Handy–Bessis bounds for the potential 0.1x⁴ − 0.1x² on x > 0

A particle is held in x > 0 by a hard wall, where ψ = 0. It has H = p² + V, with V = 0.1x⁴ − 0.1x² and ħ = 2m = 1. Bound the lowest level, E₀.

Bounds, including derived ones, are rounded outwards (lower ones down, upper ones up). Widths come from the printed numbers.

The lowest state has no node, so μₜ = ∫xᵗψ dx are the moments of a positive measure. For a test function h, (H − E)h = R with
  R = −h″ + (0.1x⁴ − 0.1x² − E)h.
At E = E₀, ∫Rψ dx = −σh(0), where σ = |ψ′| at x = 0. Taking h = xᵗ gives
  0.1μₜ₊₄ − 0.1μₜ₊₂ − Eμₜ − t(t − 1)μₜ₋₂ + σδₜ₀ = 0
With μ₀ = 1, in terms of E, μ₁, μ₂, μ₃ and μ₄,
  σ = E + 0.1μ₂ − 0.1μ₄
  μ₅ = 10Eμ₁ + μ₃
  μ₆ = 20 + 10Eμ₂ + μ₄
  μ₇ = 60μ₁ + 10Eμ₁ + μ₃ + 10Eμ₃

Their Hankel matrix must be positive, also when weighted by x. For instance,
  μ₃μ₅ − μ₄² = 10Eμ₁μ₃ + μ₃² − μ₄² ≥ 0
  μ₄μ₆ − μ₅² = 20μ₄ − 100E²μ₁² − 20Eμ₁μ₃ + 10Eμ₂μ₄ − μ₃² + μ₄² ≥ 0
Where that fails, some h has R > 0 and is not negative at a wall, which the integral above forbids at E₀. At E = 1.2,
  h = x⁴ − 3x³ − 10x² + 32x + 0.2
  h″ = 12x² − 18x − 20
  R = 0.1x⁸ − 0.3x⁷ − 1.1x⁶ + 3.5x⁵ − 0.18x⁴ + 0.4x³ − 0.02x² − 20.4x + 19.76
R is positive for x > 0, with minimum 0.19 at x ≈ 1.29. As h > 0 too, the local energy E + R/h exceeds E, and E₀ > 1.2 (Barta).
At E = 1.7,
  h = x⁶ − 3x⁵ − 30x⁴ + 137x³ − 74x² − 202x + 0.1
  h″ = 30x⁴ − 60x³ − 360x² + 822x − 148
  R = 0.1x¹⁰ − 0.3x⁹ − 3.1x⁸ + 14x⁷ − 6.1x⁶ − 28.8x⁵ + 28.41x⁴ − 152.7x³ + 485.79x² − 478.6x + 147.83
R is positive for x > 0, with minimum 0.33 at x ≈ 0.750. Here h(0) = 0.1, and h changes sign at x ≈ 4.95×10⁻⁴ and 3.05. Kept only where h < 0, so that hR < 0, the test function is a trial state of energy below E, so E₀ < 1.7.
The table has the best bounds found as more moments are used, each with an exactly checked h. Diagonalization guides the search for E. The interval's width is relative to the first excitation energy, E₁ − E₀ ≈ 3.50.

moments up to | matrix size | E₀ | width | seconds
x⁴ | 3 | ≥ −0.1 | — | 0.02
x⁶ | 4 | ≥ −0.1 | — | 0.02
x⁸ | 5 | ≥ 1.29 | — | 0.03
x¹⁰ | 6 | [1.33, 1.67] | 0.097 | 0.03
x¹² | 7 | [1.542, 1.63] | 0.025 | 0.04
x¹⁴ | 8 | [1.551, 1.5684] | 0.0050 | 0.05
x¹⁶ | 9 | [1.5623, 1.5657] | 9.7×10⁻⁴ | 0.05
x²⁰ | 11 | [1.563351, 1.56347] | 3.4×10⁻⁵ | 0.09
x²⁴ | 13 | [1.5633907, 1.5633943] | 1.0×10⁻⁶ | 0.1
x²⁸ | 15 | [1.56339210, 1.56339222] | 3.4×10⁻⁸ | 0.2

With moments up to x¹⁰: without the matrix weighted by x, only E₀ ≥ 0.3 is found. Any positive factor may multiply both the measure and the test function, which changes the recursion. With moments up to x¹⁰, and factors scaled to the diagonalized state's size:

factor | E₀ | width
exp(−0.5x) | [1.42, 1.69] | 0.077
exp(−x) | [1.48, 1.86] | 0.11
exp(−3x) | [1.38, 1.89] | 0.15
exp(−0.15x²) | [1.515, 1.63] | 0.033
exp(−0.4x²) | [1.532, 1.579] | 0.013
exp(−x²) | [−8.0, 2.07] | 2.9

With the factor exp(−0.4x²),
  R = −h″ + 1.6xh′ + (0.1x⁴ − 0.74x² + 0.8 − E)h
  0.1μₜ₊₄ − 0.74μₜ₊₂ + [0.8(2t + 1) − E]μₜ − t(t − 1)μₜ₋₂ + σδₜ₀ = 0
At E = 1.52,
  h = x⁶ − 8x⁵ + 10x⁴ + 20x³ − 2x² + 168x + 0.2
  h′ = 6x⁵ − 40x⁴ + 40x³ + 60x² − 4x + 168
  h″ = 30x⁴ − 160x³ + 120x² + 120x − 4
  R = 0.1x¹⁰ − 0.8x⁹ + 0.26x⁸ + 7.92x⁷ + 1.28x⁶ − 56.24x⁵ + 28.3x⁴ + 117.28x³ − 125.108x² + 27.84x + 3.856
R is positive for x > 0, with minimum 0.31 at x ≈ 0.653. Also h > 0, so E₀ > 1.52.
At E = 1.584,
  h = x⁶ + 30x⁵ − 40x⁴ − 142x³ − 20x² − 1300x + 1
  h′ = 6x⁵ + 150x⁴ − 160x³ − 426x² − 40x − 1300
  h″ = 30x⁴ + 600x³ − 480x² − 852x − 40
  R = 0.1x¹⁰ + 3x⁹ − 4.74x⁸ − 36.4x⁷ + 36.416x⁶ + 191.56x⁵ − 239.74x⁴ − 208.272x³ + 430.94x² − 208.8x + 39.216
R is positive for x > 0, with minimum 2.0 at x ≈ 1.12. Here h(0) = 1, and h changes sign at x ≈ 7.69×10⁻⁴ and 3.44, so E₀ < 1.584.

moments up to | E₀ with this factor | width | seconds
x⁴ | ≥ −0.6 | — | 0.04
x⁶ | ≥ 0.7 | — | 0.09
x⁸ | [1.36, 1.69] | 0.094 | 0.03
x¹⁰ | [1.532, 1.579] | 0.013 | 0.03
x¹² | [1.5620, 1.570] | 0.0023 | 0.04
x¹⁴ | [1.5624, 1.56351] | 3.2×10⁻⁴ | 0.05
x¹⁶ | [1.563365, 1.56351] | 4.1×10⁻⁵ | 0.06
x²⁰ | [1.5633907, 1.5633929] | 6.3×10⁻⁷ | 0.08
x²⁴ | [1.56339211, 1.56339216] | 1.4×10⁻⁸ | 0.1

Let E* be the lowest level for V = 0.1x⁴ − 0.05x². With test functions exp(−0.4x²) h,
  R = −h″ + 1.6xh′ + (0.1x⁴ − 0.69x² + 0.8 − E)h
  0.1μₜ₊₄ − 0.69μₜ₊₂ + [0.8(2t + 1) − E]μₜ − t(t − 1)μₜ₋₂ + σδₜ₀ = 0
  σ = −0.8 + E + 0.69μ₂ − 0.1μ₄
  μ₅ = −24μ₁ + 10Eμ₁ + 6.9μ₃
  μ₆ = 20 − 40μ₂ + 10Eμ₂ + 6.9μ₄
At E = 1.63,
  h = x⁶ − 7.6x⁵ + 10x⁴ + 13x³ − 3x² + 140x + 0.1
  h′ = 6x⁵ − 38x⁴ + 40x³ + 39x² − 6x + 140
  h″ = 30x⁴ − 152x³ + 120x² + 78x − 6
  R = 0.1x¹⁰ − 0.76x⁹ + 0.31x⁸ + 6.544x⁷ + 1.57x⁶ − 49.462x⁵ + 27.78x⁴ + 107.01x³ − 127.179x² + 29.8x + 5.917
R is positive for x > 0, with minimum 0.040 at x ≈ 0.772. Also h > 0, so E* > 1.63.
At E = 1.8,
  h = x⁴ − 2.7x³ − 0.5x² − 12x + 0.1
  h′ = 4x³ − 8.1x² − x − 12
  h″ = 12x² − 16.2x − 1
  R = 0.1x⁸ − 0.27x⁷ − 0.74x⁶ + 0.663x⁵ + 5.755x⁴ − 1.98x³ − 13.169x² + 9x + 0.9
R is positive for x > 0, with minimum 0.092 at x ≈ 1.13. Here h(0) = 0.1, and h changes sign at x ≈ 0.00833 and 3.71, so E* < 1.8.
Moments up to x²⁴ put E* in [1.66505976, 1.66505980], and E* − E₀ in [0.10166760, 0.10166769].